Classical Heisenberg spins on the NbO net, with J₁, J₂, J₃, J₄ and J₄′

The infinite NbO net consists of the integer points (x, y, z) with one or two odd coordinates, with metric R² = x² + y² + z². Each site has a classical unit vector S in three dimensions, and H = Σ J Sᵢ·Sⱼ, counting each pair once, with couplings labelled by symmetry class.

class | R² | example | pairs per site
1 | 1 | (1,0,0) to (1,1,0) | 2
2 | 2 | (1,0,0) to (0,1,0) | 4
3 | 3 | (1,1,0) to (0,0,1) | 4
4 | 4 | (0,1,0) to (2,1,0), a site at its midpoint | 2
4′ | 4 | (−1,0,0) to (1,0,0), no site at its midpoint | 1

Bound the ground-state energy per site, E₀, for (J₁, J₂, J₃, J₄, J₄′) = (−5, 2, −1, 1, 1), (5, 1, 2, 1, 1), (4, 2, 2, 1, 1) and (−3, 2, −2, 1, 1).

Upper bounds given as decimals are rounded up. Gaps come from the printed bounds.

The Luttinger–Tisza method relaxes |S| = 1 on every site to ⟨|S|²⟩ = 1 on average. The energy is then a quadratic form in Fourier modes, so E₀ ≥ min λ(k), where λ is the lowest eigenvalue of Λ = ½ Σ J e^(ik·r), summed over the separations r from one sublattice to another. Here k·r = ux + vy + wz, and the sublattices are those of (0,0,1), (0,1,0) and (1,0,0). The nonzero upper entries are
Λ₁₁ = 4J₃ cos u cos v cos w + J₄(cos 2u + cos 2v) + J₄′ cos 2w
Λ₁₂ = J₁ cos u + 2J₂ cos v cos w
Λ₁₃ = J₁ cos v + 2J₂ cos u cos w
Λ₂₂ = 4J₃ cos u cos v cos w + J₄(cos 2u + cos 2w) + J₄′ cos 2v
Λ₂₃ = J₁ cos w + 2J₂ cos u cos v
Λ₃₃ = 4J₃ cos u cos v cos w + J₄(cos 2v + cos 2w) + J₄′ cos 2u

Symmetric points of the zone, with some exact eigenvalues, are:
k₁ = (0°, 0°, 0°): 4J₃ + 2J₄ + J₄′ − J₁ − 2J₂ (×2), 2J₁ + 4J₂ + 4J₃ + 2J₄ + J₄′
k₂ = (180°, 0°, 0°): J₁ − 2J₂ − 4J₃ + 2J₄ + J₄′ (×2), 4J₂ + 2J₄ + J₄′ − 2J₁ − 4J₃
k₃ = (90°, 90°, 0°): −J₁ − J₄′, J₄′ − 2J₄, J₁ − J₄′
k₄ = (90°, 90°, 90°): −2J₄ − J₄′ (×3)

For (−5, 2, −1, 1, 1), in terms of each class's mean C = ⟨Sᵢ·Sⱼ⟩, the energy per site is E = −10C₁ + 8C₂ − 4C₃ + 2C₄ + C₄′ ≥ −25. A squared sum of the spins a, b, c, … of a cluster is never negative, and averaging it over the cluster's symmetry images constrains these means. Brackets give the classes of its pairs.
On the square a (0,−1,0), b (−1,0,0), c (1,0,0), d (0,1,0) [ab, ac, bd, cd in class 2; ad, bc in 4′], ⟨|a + b + c + d|²⟩ = 4 + 8C₂ + 4C₄′, so L₁ = 1 + 2C₂ + C₄′ ≥ 0.
On the centred square a (1,0,0), b (0,1,0), c (1,1,0), d (2,1,0), e (1,2,0) [ac, bc, cd, ce in 1; ab, ad, be, de in 2; ae, bd in 4], ⟨|a + b − 2c + d + e|²⟩ = 8 − 16C₁ + 8C₂ + 4C₄, so L₂ = 2 − 4C₁ + 2C₂ + C₄ ≥ 0.
On the octahedron a (1,0,0), b (0,1,0), c (1,1,0), d (0,0,1), e (1,0,1), f (0,1,1) [ac, ae, bc, bf, de, df in 1; ab, ad, bd, ce, cf, ef in 2; af, be, cd in 3], ⟨|c + e + f − a − b − d|²⟩ = 6 − 12C₁ + 12C₂ − 6C₃, so L₃ = 1 − 2C₁ + 2C₂ − C₃ ≥ 0.
On a (0,0,−1), b (1,0,−1), c (0,−1,0), d (1,−1,0), e (−1,0,0), f (1,0,0), g (0,1,0), k (1,1,0), l (0,0,1), m (1,0,1) [ab, bf, cd, df, fk, fm, gk, lm in 1; ac, ae, af, ag, bd, bk, ce, cf, cl, dm, eg, el, fg, fl, gl, km in 2; ad, ak, bc, bg, cm, dl, gm, kl in 3; bm, dk in 4; al, cg, ef in 4′; am, be, bl, ck, de, dg, ek, em in a further class 5, with R² = 5], ⟨|a − b + c − d − e + f + g − k + l − m|²⟩ = 10 − 16C₁ + 16C₂ − 16C₃ + 4C₄ + 2C₄′, so L₄ = 5 − 8C₁ + 8C₂ − 8C₃ + 2C₄ + C₄′ ≥ 0. So E + 6 = (1/4)L₁ + (5/4)L₂ + L₃ + (3/8)L₄ + (3/8)(1 + C₄′) ≥ 0.
In floating point, λ = −3, −2, −6, −3 at the symmetric points. The least found is −6, at k₃.
Coplanar spins at azimuth k·r + φ on the site at r (one φ for each sublattice), with k = (63.9°, 63.9°, −63.9°), φ = (0°, 0°, 0°), all at polar angle 90° (as whenever none is given), have C = (0.43994, 0.19355, 0.08515, −0.61291, −0.61291) and E ≤ −5.0303. Noncoplanar spins with periods (1,1,1), (−1,3,−1), (−1,−1,3), pointing along [−1,1,0] at (1,0,0); [0,−1,1] at (0,1,0); [1,0,−1] at (0,0,1); [−1,0,1] at (1,1,0); [0,1,−1] at (1,0,1); [1,−1,0] at (0,1,1); [0,1,1] at (2,1,0); [−1,−1,0] at (1,2,0); [−1,0,−1] at (2,0,1); [1,0,1] at (0,2,1); [1,1,0] at (1,0,2); [0,−1,−1] at (0,1,2), have C = (1/2, 0, 0, 0, −1) and E = −6. So E₀ = −6. Relative to the size of the upper bound, the gaps were 317% (bonds) and 0 (squares). The lower bound used only ⟨|S|²⟩ = 1, so it holds for every mode. The uniform mode has eigenvalue −3, so at magnetization M, E ≥ −6 + 3M², and a field h ≥ 6, which adds −hM, saturates the spins.

For (5, 1, 2, 1, 1), E = 10C₁ + 4C₂ + 8C₃ + 2C₄ + C₄′ ≥ −25.
On (0,1,0), (1,1,0), (2,1,0) [ab, bc in 1; ac in 4], ⟨|a + 2b + c|²⟩ = 6 + 8C₁ + 2C₄, so L₅ = 3 + 4C₁ + C₄ ≥ 0.
On the sites of L₁, ⟨|b + c − a − d|²⟩ = 4 − 8C₂ + 4C₄′, so L₆ = 1 − 2C₂ + C₄′ ≥ 0.
On the rectangle a (0,1,0), b (1,1,0), c (0,0,1), d (1,0,1) [ab, cd in 1; ac, bd in 2; ad, bc in 3], ⟨|a + b + c + d|²⟩ = 4 + 4C₁ + 4C₂ + 4C₃, so L₇ = 1 + C₁ + C₂ + C₃ ≥ 0.
On the tetrahedron a (1,−1,0), b (1,1,0), c (0,0,1), d (2,0,1) [ac, ad, bc, bd in 3; ab, cd in 4], ⟨|a + b + c + d|²⟩ = 4 + 8C₃ + 4C₄, so L₈ = 1 + 2C₃ + C₄ ≥ 0. So E + 11 = L₅ + L₆ + 6L₇ + L₈ ≥ 0.
Here λ = 4, −11, −6, −3 at the symmetric points. The least found is −11, at k₂.
Collinear spins with k = (180°, 0°, 0°), φ = (0°, 0°, 180°) have C = (−1, 1, −1, 1, 1) and E = −11. So E₀ = −11. The gaps were 127% (bonds) and 0 (squares).

For (4, 2, 2, 1, 1), E = 8C₁ + 8C₂ + 8C₃ + 2C₄ + C₄′ ≥ −27.
On the sites of L₄, ⟨|a + b + c + d − e + f + g + k + l + m|²⟩ = 10 + 16C₁ + 16C₂ + 16C₃ + 4C₄ + 2C₄′, so L₉ = 5 + 8C₁ + 8C₂ + 8C₃ + 2C₄ + C₄′ ≥ 0. So E + 5 = L₉ ≥ 0.
Here λ = 3, −5, −5, −3 at the symmetric points. The least found is −5, at k₂ and k₃.
Collinear spins with k = (180°, 0°, 0°), φ = (0°, 0°, 0°) have C = (1/3, −1/3, −1, 1, 1) and E = −5. So E₀ = −5. The gaps were 440% (bonds) and 0 (squares).

For (−3, 2, −2, 1, 1), E = −6C₁ + 8C₂ − 8C₃ + 2C₄ + C₄′ ≥ −25.
On the sites of L₈, ⟨|a + b − c − d|²⟩ = 4 − 8C₃ + 4C₄, so L₁₀ = 1 − 2C₃ + C₄ ≥ 0.
On the regular octahedron a (0,0,−1), b (0,−1,0), c (−1,0,0), d (1,0,0), e (0,1,0), f (0,0,1) [ab, ac, ad, ae, bc, bd, bf, ce, cf, de, df, ef in 2; af, be, cd in 4′], ⟨|a + b + c + d + e + f|²⟩ = 6 + 24C₂ + 6C₄′, so L₁₁ = 1 + 4C₂ + C₄′ ≥ 0. So E + 6 = (3/4)L₄ + (1/2)L₁₀ + (1/2)L₁₁ + (1 − C₃) + (1/4)(1 − C₄′) ≥ 0.
Here λ = −6, 4, −4, −3 at the symmetric points. The least found is −6, at k₁.
Coplanar spins with k = (0°, 0°, 0°), φ = (0°, −120°, 120°) have C = (−1/2, −1/2, 1, 1, 1) and E = −6. So E₀ = −6. The gaps were 317% (bonds) and 0 (squares).